25 electrons in a two-dimensional parabolic dot

N = 25 electrons have H = Σ½(pᵢ² + rᵢ²) + ΣV(rᵢⱼ) on ℝ², in oscillator units, with V = 10/r for each of 300 pair distances r. The ratio of the oscillator length to the effective Bohr radius is thus 10. E is the ground-state energy.

Bounds are rounded outwards (lower ones down, upper ones up), and the constants in the Onsager bound in the safe direction; a tiny safety margin can shift even round values. Gaps come from the printed numbers.

Filling shells gives 2 × 1 + 4 × 2 + 6 × 3 + 8 × 4 + 5 × 5 = 85 for V = 0, of which 84 is internal. Keeping fractions x of the internal kinetic energy and y of the trap leaves 84√(xy).

Tangent: convexity in r² gives 1/r ≥ 3/(2 × 6.35) − r²/(2 × 6.35³). Over 300 pairs that uses 25 × 10/6.35³ = 0.97638 of the trap, so E ≥ 1 + 84√0.02362 + 4500/6.35, at least 722.57.

Pairs: give them 0.9 of the kinetic energy and 0.99 of the trap, as 1.8p²/25 + 0.99r²/50 + 10/r each. Its levels are certified to be at least 2.4384 if even and 2.4402 if odd, and the Young diagram [2¹²,1] allows the most even pairs, (300 − 132)/2 = 84. So E ≥ 1 + 84√(0.1 × 0.01) + 84 × 2.4384 + 216 × 2.4402 ≥ 735.56. Giving them everything, as Hall and Post do, yields 736.51, which is better.

Onsager: centre a countercharge 25 on the centre of mass, ρ = 0, with surface density ∝ √(8.45² − ρ²). In the plane its potential is at least 18.75π(1 − ρ²/142.805)/8.45, and its self-energy is 187.5π/8.45. Spreading each electron on a sphere of radius 8.45/√75 costs at most √75/8.45. As field energy is positive, ΣV + 0.9762949 × ½Σρᵢ² ≥ 10 × (104.56484 − 25.62206) up to rounding, so E ≥ 1 + 84√0.0237051 + 789.42780, at least 803.36.

From above, average the C(10, 5) determinants of least quanta at internal frequency Ω. By relative quanta q, with 1/r in units of √(πΩ/2):
q | pairs | ⟨1/r⟩ | product
0 | 415/16 | 1 | 25.9375
1 | 9095/96 | 1/2 | 47.3698
2 | 5945/192 | 1/2 | 15.4818
3 | 615/8 | 3/8 | 28.8281
4 | 1225/64 | 3/8 | 7.1777
5 | 1185/32 | 5/16 | 11.5723
6 | 1295/192 | 5/16 | 2.1077
7 | 385/48 | 35/128 | 2.1932
8 | 35/64 | 35/128 | 0.1495
The sum is 140.8176, so the energy is 1 + 42(Ω + 1/Ω) + 1764.8869√Ω, and Ω = 0.13 gives E ≤ 965.88.

Relative to the shift 965.88 − 85, the gaps are 28% for the tangent, 26% for pairs and 18% for Onsager, so 803.36 ≤ E ≤ 965.88.

For other N:
N | free | tangent point | tangent bound | radius | Onsager | Ω | upper
12 | 28 | 5 | 204.39 | 6.65 | 204.15 | 0.15 | 270.28
24 | 80 | 6.3 | 673.97 | 8.35 | 745.70 | 0.13 | 900.51
26 | 90 | 6.45 | 772.50 | 8.55 | 862.72 | 0.13 | 1033.06
50 | 238 | 8 | 2334.15 | 10.6 | 2782.21 | 0.11 | 3154.89